Confining the equilibrium size of ¹Σ⁺ in two electrons on charges 1/2, 1, 1/2 and 1/2 (line)

Two electrons move in the continuum around fixed point charges: X(1), X(2), X(3) and X(4) lie on a line in that order, with spacing R. In atomic units Ĥ = h₁ + h₂ + 1/r₁₂ + C/R, with h = −∇²/2 − (1/2)/r_X(1) − 1/r_X(2) − (1/2)/r_X(3) − (1/2)/r_X(4). Here C/R is the centres' exact repulsion, so C is (1/4)/1 + 2·(1/2)/1 + (1/4)/2 + (1/2)/2 + (1/4)/3 ≈ 1.708. The point group is C∞v, of whose rotations about the z axis only multiples of 45° are used to sort the states. E(R) is the lowest level in ¹Σ⁺ (totally symmetric). Where is its minimum, with the shape held fixed?

Bounds are rounded outwards (lower ones down, upper ones up), C is rounded down in the bound for small R, and each chord's constant term comes from its rounded slope. Gaps and percentages come from the printed numbers, and the gaps are rounded up.

At each size, h is replaced by certified lower bounds on its levels, and 1/r₁₂ by the smaller (Q r₁₂ Q)⁻¹ on a set Q of orbital pairs. That is Bazley's lower bound on E, and it also gives a ρ below the next level. A normalized ψ of K correlated Gaussians gives the upper bound λ, with residual r = (Ĥ − λ)ψ. For a shift c that makes Ĥ + c positive, (Ĥ − E)(Ĥ − ρ)/(Ĥ + c) ≥ 0. This weighted form of Temple's inequality puts E within the gap μ(ρ + c)/(ρ − λ) of λ, for a certified μ ≥ ⟨r|(Ĥ + c)⁻¹|r⟩, rounded up far enough to cover the rounding of λ. An uncertified scan with a small basis locates the well and guides the choice of sizes. At R = 1.69, where ρ = −0.579 and c = 3.11:

K | λ | weighted gap
8 | −0.850 | 0.0229·2.531/0.271 ≤ 0.214
16 | −0.8579 | 0.00691·2.531/0.2789 ≤ 0.0628
32 | −0.8605 | 0.00162·2.531/0.2815 ≤ 0.0146
64 | −0.86111 | 0.000233·2.531/0.28211 ≤ 0.00210
128 | −0.861192 | 2.47×10⁻⁵·2.531/0.282192 ≤ 0.000222
256 | −0.8612005 | 2.32×10⁻⁶·2.531/0.2822005 ≤ 0.0000209

The well's lowest upper bound is U = −0.8612005, at R = 1.69. Other sizes, each with its own c, can do with fewer Gaussians where they lie well above that:

R | Bazley | ρ | K | λ | weighted gap | best lower bound L | seconds
0.6 | −0.2564 | 0.548 | 8 | −0.213 | 0.0248·4.701/0.761 ≤ 0.154 | −0.2564 | 5.6
1.2 | −0.8381 | −0.389 | 64 | −0.81672 | 0.000206·2.888/0.42772 ≤ 0.00140 | −0.81812 | 8.3
1.53 | −0.8786 | −0.537 | 128 | −0.857982 | 2.38×10⁻⁵·2.607/0.320982 ≤ 0.000194 | −0.858176 | 15
1.64 | −0.8803 | −0.567 | 256 | −0.8609100 | 2.36×10⁻⁶·2.552/0.2939100 ≤ 0.0000205 | −0.8609305 | 38
1.673 | −0.8803 | −0.574 | 256 | −0.8611643 | 2.42×10⁻⁶·2.525/0.2871643 ≤ 0.0000213 | −0.8611856 | 32
1.69 | −0.8803 | −0.579 | 256 | −0.8612005 | 2.32×10⁻⁶·2.531/0.2822005 ≤ 0.0000209 | −0.8612214 | 35
1.71 | −0.8798 | −0.582 | 256 | −0.8611660 | 2.73×10⁻⁶·2.519/0.2791660 ≤ 0.0000247 | −0.8611907 | 37
1.735 | −0.8795 | −0.588 | 256 | −0.8610134 | 2.33×10⁻⁶·2.508/0.2730134 ≤ 0.0000215 | −0.8610349 | 32
1.83 | −0.8772 | −0.605 | 256 | −0.8594639 | 2.45×10⁻⁶·2.482/0.2544639 ≤ 0.0000239 | −0.8594878 | 36
2.15 | −0.8631 | −0.646 | 128 | −0.846833 | 2.81×10⁻⁵·2.4/0.200833 ≤ 0.000336 | −0.847169 | 11
3.3 | −0.7924 | −0.688 | 64 | −0.78102 | 0.000258·2.375/0.09302 ≤ 0.00659 | −0.78761 | 6.7
7 | −0.6815 | −0.658 | 8 | −0.670 | 0.00830·2.578/0.012 ≤ 1.784 | −0.6815 | 5.6

Scaling lengths by R turns R²Ĥ into a kinetic energy plus R times a fixed potential, so R²E is concave and lies above its chords. Between sizes a and b, R²(E − U) is therefore at least its own chord less |U|(R − a)(b − R). Give each size with L > U the reach w = R√((L − U)/|U|), rounded down. By Cauchy–Schwarz, E stays above U between two sizes whose reaches add up to more than the step between them:

R | L − U | w | w + next w, against the step
0.6 | 0.6048005 | 0.502 | 0.77 > 0.6
1.2 | 0.0430805 | 0.268 | 0.3586 > 0.33
1.53 | 0.0030245 | 0.0906 | 0.1196 > 0.11
1.64 | 0.0002700 | 0.029 | 0.03595 > 0.033
1.673 | 0.0000149 | 0.00695 | —
1.69 | −0.0000209 | no reach | —
1.71 | 0.0000098 | 0.00576 | 0.02976 > 0.025
1.735 | 0.0001656 | 0.024 | 0.1056 > 0.095
1.83 | 0.0017127 | 0.0816 | 0.3556 > 0.32
2.15 | 0.0140315 | 0.274 | 1.238 > 1.15
3.3 | 0.0735905 | 0.964 | 4.154 > 3.7
7 | 0.1797005 | 3.19 | —

For small R, uniting the centres and dropping the electrons' repulsion (1s², charge 5/2) gives E ≥ −6.25 + 1.7083/R, which is at least −0.56 up to R = 0.3. Its reach there is 0.177, and 0.679 > 0.3 joins it to R = 0.6. Over R ≤ 7, then, E is lowest between R = 1.673 and 1.71 (±1.1%), which proves a local minimum. The chords there, rounded down to R²E ≥ 2.4449528 − 2.9021818R and 2.4812582 − 2.9236643R, keep E above −0.861230 and −0.861238, so that minimum is in [−0.861238, −0.8612005]. Reaching R = 7 from there costs at least 0.1797005. The minimum is between 0.2362005 and 0.236238 below separated centres with one 1s electron on a charge 1 and one 1s electron on a charge 1/2 (−1/2 − 1/8 = −0.625), a depth known to ±0.0079%. Other ways of breaking up, or of changing shape, may lie lower. Bazley's bounds alone first exceed U at R = 1.2 and 3.3, going outwards.